5 fermions (3 up, 2 down) with Coulomb and linear forces in 3D

In the 3D continuum (ħ = 1), 5 fermions (3 up, 2 down) have H = Σ pᵢ²/2 + Σ (−1/rᵢⱼ + rᵢⱼ/10), with 10 pairs. Bound the lowest energy E at zero total momentum.

Final and intermediate bounds are rounded outwards (lower ones down, upper ones up), with their coefficients rounded in the safe direction. Gaps come from the printed numbers.

1. Hall and Post's identity. At zero total momentum Σ pᵢ² = Σ (pᵢ − pⱼ)²/5, so H is 2/5 of a sum over pairs of h = −∇² − 5/(2r) + r/4. Total spin at least 1/2 makes at least 3·5·3/8 + 3/8 = 6 of the 10 pairs triplets on average, and those are odd in r. Odd levels lie higher, so that least number is the worst case.

2. A Coulomb envelope. Positive powers of r are convex in 1/r, so they lie above their tangents, and −∇² − g/r ≥ −g²/(2ℓ + 2)² at angular momentum ℓ.
Touching at r = 0.8, h ≥ −∇² + 0.4 − 2.66/r ≥ 0.4 − 2.66²/4 = −1.3689 for even pairs.
Touching at r = 2.2, h ≥ −∇² + 1.1 − 3.71/r ≥ 1.1 − 3.71²/16 ≥ 0.2397 for odd pairs.
So E ≥ 1.6(−1.3689) + 2.4·0.2397 ≥ −1.615.

3. Local energies. If φu > 0 and Q = r(h − ε)(φu)/φ ≥ 0, then h ≥ ε at that angular momentum, by Barta's inequality. The polynomial u is the series solution of Q = 0, cut off and rounded down.
Even pairs are lowest at ℓ = 0.
ε = −1.303, φ = exp(−1.6r): Q = −ru″ − (2 − 3.2r)u′ + (0.7 − 1.257r + 0.25r²)u.
Then u = 1 + 0.35r gives Q ≥ 0.108r − 0.190r² + 0.0875r³ ≥ 0, as 0.190² ≤ 4·0.108·0.0875.
ε = −1.284, φ = exp(−1.8r): Q = −ru″ − (2 − 3.6r)u′ + (1.1 − 1.956r + 0.25r²)u.
Then u = 1 + 0.55r + 0.1048r² gives Q ≥ 0.0002r + 0.04404r² − 0.067489r³ + 0.0262r⁴ ≥ 0, as 0.067489² ≤ 4·0.04404·0.0262.
Odd pairs are lowest at ℓ = 1.
ε = 0.29, φ = r·exp(−1.2r): Q = −ru″ − (4 − 2.4r)u′ + (2.3 − 1.73r + 0.25r²)u.
Then u = 1 + 0.575r gives Q ≥ 0.9725r − 0.7448r² + 0.1437r³ ≥ 0, as 0.7448² ≤ 4·0.9725·0.1437.
ε = 0.32, φ = r·exp(−1.4r): Q = −ru″ − (4 − 2.8r)u′ + (3.1 − 2.28r + 0.25r²)u.
Then u = 1 + 0.775r + 0.229r² gives Q ≥ 0.0025r + 0.4753r² − 0.3284r³ + 0.05725r⁴ ≥ 0, as 0.3284² ≤ 4·0.4753·0.05725.
ε = 0.338, φ = r·exp(−1.5r): Q = −ru″ − (4 − 3r)u′ + (3.5 − 2.588r + 0.25r²)u.
Then u = 1 + 0.875r + 0.3099r² + 0.05164r³ gives Q ≥ 0.0005r + 0.00003r² + 0.062228r³ − 0.056170r⁴ + 0.01291r⁵ ≥ 0, as 0.056170² ≤ 4·0.062228·0.01291.
The first polynomials give E ≥ 1.6(−1.303) + 2.4·0.29 ≥ −1.389, and the last E ≥ 1.6(−1.284) + 2.4·0.338 ≥ −1.244.

4. A trial state. Fill the unit oscillator's orbitals, labelled by Cartesian quanta: (0,0,0) (1,0,0) (0,1,0) for spin up; (0,0,0) (1,0,0) for spin down. The pair distribution follows from the form factors ⟨a|e^(ik·r)|b⟩, quoted without e^(−x/2), where x = k²/2. Each mode contributes the Laguerre polynomial Lₙ(y) on the diagonal, and the squared modulus (m!/n!)y^(n−m)[Lₘ^(n−m)(y)]² between m < n quanta, with y half the square of that component of k. The squared form factors between different orbitals average to x/3 for (0,0,0)(1,0,0), (0,0,0)(0,1,0); x²/15 for (1,0,0)(0,1,0).
Averaged over directions, the square of the diagonal form factors' sum is 25 − 10x + 19x²/15.
Exchange removes the sum of all squared moduli, 3 + 8x²/15 (spin up) and 2 + x²/5 (spin down).
Halving the rest, Σ⟨e^(ik·rᵢⱼ)⟩ = (10 − 5x + 4x²/15)e^(−x). By Fourier transformation, xʲe^(−x) adds to ⟨rˢ⟩ the Gaussian's value times (−s/2)(1 − s/2)…(j − 1 − s/2).
In Σ⟨1/rᵢⱼ⟩ the powers of x count as 1, 1/2, 3/4 times √(2/π), which gives (10 − 5/2 + 0.2)·√(2/π) ≥ 6.1437.
In Σ⟨rᵢⱼ⟩ the powers of x count as 1, −1/2, −1/4 times 2√(2/π), which gives (10 + 5/2 − 1/15)·2√(2/π) ≤ 19.841.
No particle can lose a quantum, so the centre of mass is in its ground state, and the relative motion has the oscillator energy 3 + 6 = 9, half of it kinetic.

5. The upper bound. Stretching that state by t gives ⟨H⟩ ≤ 9/(2t²) − 6.1437/t + 1.9841t. At t = 1.07, E ≤ 0.312.

Result: −1.244 ≤ E ≤ 0.312. Relative to the trial state's kinetic energy, (9/2)/1.07² ≈ 3.93, the gaps are 49.0% (Coulomb envelope), 43.3% (first polynomial) and 39.6% (last polynomial). The pair's numerical solution, which guided each ε, would give −1.189 (uncertified).

Second case. 5 fermions (3 up, 2 down) have H = Σ pᵢ²/2 + Σ (−1/rᵢⱼ + rᵢⱼ/4), with 10 pairs.

1. Hall and Post's identity. At zero total momentum Σ pᵢ² = Σ (pᵢ − pⱼ)²/5, so H is 2/5 of a sum over pairs of h = −∇² − 5/(2r) + 5r/8. Total spin at least 1/2 makes at least 3·5·3/8 + 3/8 = 6 of the 10 pairs triplets on average, and those are odd in r.

2. A Coulomb envelope.
Touching at r = 0.7, h ≥ −∇² + 0.875 − 2.80625/r ≥ 0.875 − 2.80625²/4 ≥ −1.0938 for even pairs.
Touching at r = 1.8, h ≥ −∇² + 2.25 − 4.525/r ≥ 2.25 − 4.525²/16 ≥ 0.9702 for odd pairs.
So E ≥ 1.6(−1.0938) + 2.4·0.9702 ≥ 0.578.

3. Local energies.
Even pairs are lowest at ℓ = 0.
ε = −0.95, φ = exp(−1.8r): Q = −ru″ − (2 − 3.6r)u′ + (1.1 − 2.29r + 0.625r²)u.
Then u = 1 + 0.55r gives Q ≥ 0.295r − 0.635r² + 0.343r³ ≥ 0, as 0.635² ≤ 4·0.295·0.343.
ε = −0.913, φ = exp(−2.1r): Q = −ru″ − (2 − 4.2r)u′ + (1.7 − 3.497r + 0.625r²)u.
Then u = 1 + 0.85r + 0.253r² gives Q ≥ 0.2078r² − 0.3535r³ + 0.1581r⁴ ≥ 0, as 0.3535² ≤ 4·0.2078·0.1581.
ε = −0.900, φ = exp(−2.3r): Q = −ru″ − (2 − 4.6r)u′ + (2.1 − 4.39r + 0.625r²)u.
Then u = 1 + 1.05r + 0.4408r² + 0.08304r³ gives Q ≥ 0.0002r + 0.00006r² + 0.041474r³ − 0.089046r⁴ + 0.0519r⁵ ≥ 0, as 0.089046² ≤ 4·0.041474·0.0519.
Odd pairs are lowest at ℓ = 1.
ε = 1.06, φ = r·exp(−1.4r): Q = −ru″ − (4 − 2.8r)u′ + (3.1 − 3.02r + 0.625r²)u.
Then u = 1 + 0.77r gives Q ≥ 0.02 + 1.52r − 1.71r² + 0.481r³ ≥ 0, as 1.71² ≤ 4·1.52·0.481.
ε = 1.12, φ = r·exp(−1.7r): Q = −ru″ − (4 − 3.4r)u′ + (4.3 − 4.01r + 0.625r²)u.
Then u = 1 + 1.07r + 0.422r² gives Q ≥ 0.02 + 0.009r + 1.018r² − 1.024r³ + 0.2637r⁴ ≥ 0, as 1.024² ≤ 4·1.018·0.2637.
ε = 1.15, φ = r·exp(−2r): Q = −ru″ − (4 − 4r)u′ + (5.5 − 5.15r + 0.625r²)u.
Then u = 1 + 1.37r + 0.786r² + 0.232r³ gives Q ≥ 0.02 + 0.005r + 0.0045r² + 0.8683r³ − 0.7036r⁴ + 0.145r⁵ ≥ 0, as 0.7036² ≤ 4·0.8683·0.145.
The first polynomials give E ≥ 1.6(−0.95) + 2.4·1.06 = 1.024, and the last E ≥ 1.6(−0.900) + 2.4·1.15 = 1.32.

4. A trial state. As in the last case.

5. The upper bound. Stretching that state by t gives ⟨H⟩ ≤ 9/(2t²) − 6.1437/t + 4.9603t. At t = 0.9, E ≤ 3.194.

Result: 1.32 ≤ E ≤ 3.194. Relative to the trial state's kinetic energy, (9/2)/0.9² ≈ 5.56, the gaps are 47.1% (Coulomb envelope), 39.0% (first polynomial) and 33.7% (last polynomial). The pair's numerical solution would give 1.458 (uncertified).